BH₃⁷⁺ as a chain of two pairs: a lower bound from the local energy of a combination of Slater functions

An electron moves around these fixed nuclei, with positions (x, y, z) in bohr:
  1: charge 5 at (0, 0, −0.044)
  2: charge 1 at (0, 0, 0.756)
  3: charge 1 at (0, 0, 1.956)
  4: charge 1 at (0, 0, 2.756)
E is the ground-state energy. In atomic units, without the constant repulsion between the nuclei, H = −∇²/2 + V, where V is the sum over the nuclei of −(charge)/(distance from the nucleus). Write Δ for ∇².
A variational calculation with many Gaussians gives E ≈ −14.621 (computed). The task is to prove a lower bound without a basis set.

Terms that are alike share a coefficient, and are written as sums:
  Σ is over all the nuclei
  Σ_A is over nucleus 1
  Σ_B is over nucleus 2
  Σ_K is over the pair (1, 2), 0.80 apart
  Σ_L is over the pair (3, 4), 0.80 apart
Inside a sum, a is the electron's distance from the first nucleus and b from the second. So |∇a| = 1 and Δa = 2/a, and c = ∇a·∇b is the cosine of the angle between the directions to the two nuclei. Also r² = x² + y² + z².

For a positive function P, which may have cusps but no kink across a surface, the local energy of φ = P is
  W = Hφ/φ = V − ΔP/(2P).
For any state ψ, integration by parts gives ⟨ψ|H − W|ψ⟩ = ∫|∇ψ − ψ∇φ/φ|²/2 ≥ 0, so E ≥ inf W (Barta's inequality). If P is a linear combination of fixed functions, W ≥ a given bound is one linear constraint on the coefficients for each point, so the best bound comes from linear programs, and needs no integrals. Only a few constraints are active. Adding a multiple of f to P changes W at the rate ((V − W)f − Δf/2)/P. The sum of these rates, weighted by the active constraints' Lagrange multipliers, is the rate at which the best bound starts to change, so it gives the coefficient's sign. The exception is an f that outgrows P far away, as a negative coefficient would then make P negative. Limits are for ε → 0⁺. Where W diverges, the constraint is that its leading coefficient is not negative, and the rates are those of that coefficient. The rates use the printed coefficients. Multipliers and optimized values are only computed. The multipliers add up to 1, apart from those where W diverges, and negligible ones are left out. “Proved” means that P > 0 and W ≥ the bound were verified for all configurations by interval arithmetic on boxes, with 1/r as a coordinate far away, and with each pole bounded through its coefficient. Proved bounds are rounded down, and the gaps and their percentages come from the bounds and E as printed.

Far away, W tends to −k²/2 if P falls off as exp(−kr), so the bound can only approach E if k ≤ √(−2E) ≈ 5.41. Start with equal orbitals on all the nuclei, P = Σ(exp(−4.6a)). At a nucleus, W has a pole with coefficient 4.6/P minus the charge. For one nucleus of each kind:
  nucleus 1: P ≈ 1.025, coefficient −0.512
  nucleus 2: P ≈ 1.029, coefficient 3.470
  nucleus 3: P ≈ 1.029, coefficient 3.470
  nucleus 4: P ≈ 1.025, coefficient 3.488
A negative pole leaves W unbounded below, so this gives no bound.

Each new term comes from a scan of simple ones, with exponents and constants sized from the variational calculation. Every candidate in turn is added, with all the coefficients roughly optimized, and is set aside if that fails or makes them very large. One of the rest is picked by how close its bound comes to the computed E, with a penalty for a long formula. The other candidates shown are sampled afterwards, favouring those that gain, but leaving out any that beat it or nearly tie. Pairs of the candidates shown are tried too, though some may be skipped. A pair is kept only if it looks clearly better than those tried that include the term picked and have no tiny coefficient. The search also tries dropping a term that it added earlier. These tries are reported only when they are adopted.

Round 1. About 130 candidates are tried for a term βf, including these:
  f = Σ_A(exp(−4.6a)/(0.3 + a)), Δf = Σ_A((−9.2/(a(0.3 + a)) + 21.16/(0.3 + a) − 2/(a(0.3 + a)²) + 9.2/(0.3 + a)² + 2/(0.3 + a)³) exp(−4.6a)).
  f = Σ_L(ab exp(−3a − 3b)), Δf = Σ_L((2a/b + 2b/a − 6a(2 + c) − 6b(2 + c) + 2c + 18ab(1 + c)) exp(−3a − 3b)).
  f = Σ_A(exp(−4.6a)/(1 + a)), Δf = Σ_A((−9.2/(a(1 + a)) + 21.16/(1 + a) − 2/(a(1 + a)²) + 9.2/(1 + a)² + 2/(1 + a)³) exp(−4.6a)).
  f = exp(−4.6√(0.2 + r²)), Δf = (21.16r²/(0.2 + r²) + 4.6r²/((0.2 + r²)√(0.2 + r²)) − 13.8/√(0.2 + r²)) exp(−4.6√(0.2 + r²)).
With all the coefficients optimized again:
  f | best β | bound
  Σ_A(exp(−4.6a)/(0.3 + a)) | 0.13 | −17.5
  Σ_L(ab exp(−3a − 3b)) | no bound
  Σ_A(exp(−4.6a)/(1 + a)) | 2.6 | −16.6
  exp(−4.6√(0.2 + r²)) | −0.83 | −18.6
Keep Σ_A(exp(−4.6a)/(1 + a)), so that P = Σ(exp(−4.6a)) + β Σ_A(exp(−4.6a)/(1 + a)).
With β = 3, E ≥ −16.56 is proved, which leaves a gap of 1.9 to the computed E.
At the optimum, the active constraint is:
  (1) (0, 0, 0.27), 0.31 from nucleus 1: multiplier 1

Round 2. About 130 candidates are tried for a term γf, including these:
  f = Σ_L(a exp(−4.6b)), Δf = Σ_L((2/a − 9.2a/b + 21.16a − 9.2c) exp(−4.6b)). It outgrows P far away, so γ ≥ 0.
  f = Σ_K((b² − a²) exp(−6b)), Δf = Σ_K((12a²/b − 36b − 36a² + 24ac + 36b²) exp(−6b)).
  f = Σ_K((a − b)² exp(−2.3a − 2.3b)), Δf = Σ_K((4(a − b)/a − 4.6(a − b)²/a − 4(a − b)/b − 4.6(a − b)²/b + 4(1 − c) + 10.58(1 + c)(a − b)²) exp(−2.3a − 2.3b)).
  f = Σ_K(exp(−4.6a − 2.3b)), Δf = Σ_K((−9.2/a − 4.6/b + 5.29(5 + 4c)) exp(−4.6a − 2.3b)).
With all the coefficients optimized again:
  f | rate at (1) | best γ | bound
  Σ_L(a exp(−4.6b)) | −0.00018 | no gain (meaning under about 1% of what is left to gain)
  Σ_K((b² − a²) exp(−6b)) | 0.52 | 0.87 | −16.23
  Σ_K((a − b)² exp(−2.3a − 2.3b)) | −0.60 | −5.5 | −15.72
  Σ_K(exp(−4.6a − 2.3b)) | 1.3 | 1.3 | −15.37
Keep Σ_K(exp(−4.6a − 2.3b)), so that P = Σ(exp(−4.6a)) + β Σ_A(exp(−4.6a)/(1 + a)) + γ Σ_K(exp(−4.6a − 2.3b)).
With γ = 1.3 and β = 2, E ≥ −15.38 is proved, which leaves a gap of 0.76.
At the optimum, the active constraint is:
  (1) (0.24, 0, 0), 0.24 from nucleus 1: multiplier 1

Round 3. About 120 candidates are tried for a term δf, including these:
  f = Σ_K((a² − b²) exp(−15a)), Δf = Σ_K((−90a + 30b²/a + 225a² − 225b² + 60bc) exp(−15a)).
  f = Σ_L(exp(−4.6a)/(1 + b)), Δf = Σ_L((−9.2/(a(1 + b)) + 21.16/(1 + b) − 2/(b(1 + b)²) + 9.2c/(1 + b)² + 2/(1 + b)³) exp(−4.6a)).
  f = Σ_L((b² − a²) exp(−6b)), Δf = Σ_L((12a²/b − 36b − 36a² + 24ac + 36b²) exp(−6b)).
  f = Σ_B(exp(−4.6a)), Δf = Σ_B((21.16 − 9.2/a) exp(−4.6a)).
With all the coefficients optimized again:
  f | rate at (1) | best δ | bound
  Σ_K((a² − b²) exp(−15a)) | 1.0 | 0.091 | −15.30
  Σ_L(exp(−4.6a)/(1 + b)) | −0.00054 | no gain
  Σ_L((b² − a²) exp(−6b)) | −0.0000051 | no gain
  Σ_B(exp(−4.6a)) | −0.33 | −0.95 | −14.93
Keep Σ_B(exp(−4.6a)), so that P = Σ(exp(−4.6a)) + β Σ_A(exp(−4.6a)/(1 + a)) + γ Σ_K(exp(−4.6a − 2.3b)) + δ Σ_B(exp(−4.6a)).
With δ = −0.96, γ = 0.5 and β = 1.15, E ≥ −14.94 is proved, which leaves a gap of 0.32.

So far, P = Σ(exp(−4.6a)) + 1.15 Σ_A(exp(−4.6a)/(1 + a)) + 0.5 Σ_K(exp(−4.6a − 2.3b)) − 0.96 Σ_B(exp(−4.6a))
gives E ≥ −14.94. The gap is 2.2% of the binding energy, −E.

The search went further, and tried other values of k. Those steps are left out, as each gained little or was not proved, but they did lead to a better bound. The best one proved is E ≥ −14.86, which leaves a gap of 0.24, and comes from
  P = Σ(exp(−4.7a)) + 0.72 Σ_A(exp(−4.7a)/(1 + a)) + 0.62 Σ_K(exp(−4.7a − 2.35b)) − 0.957 Σ_B(exp(−4.7a)) − 0.005z exp(−4.7√(0.05 + r²))/(0.05 + r²) − 2 Σ_K(exp(−7.5a − 7.5b)).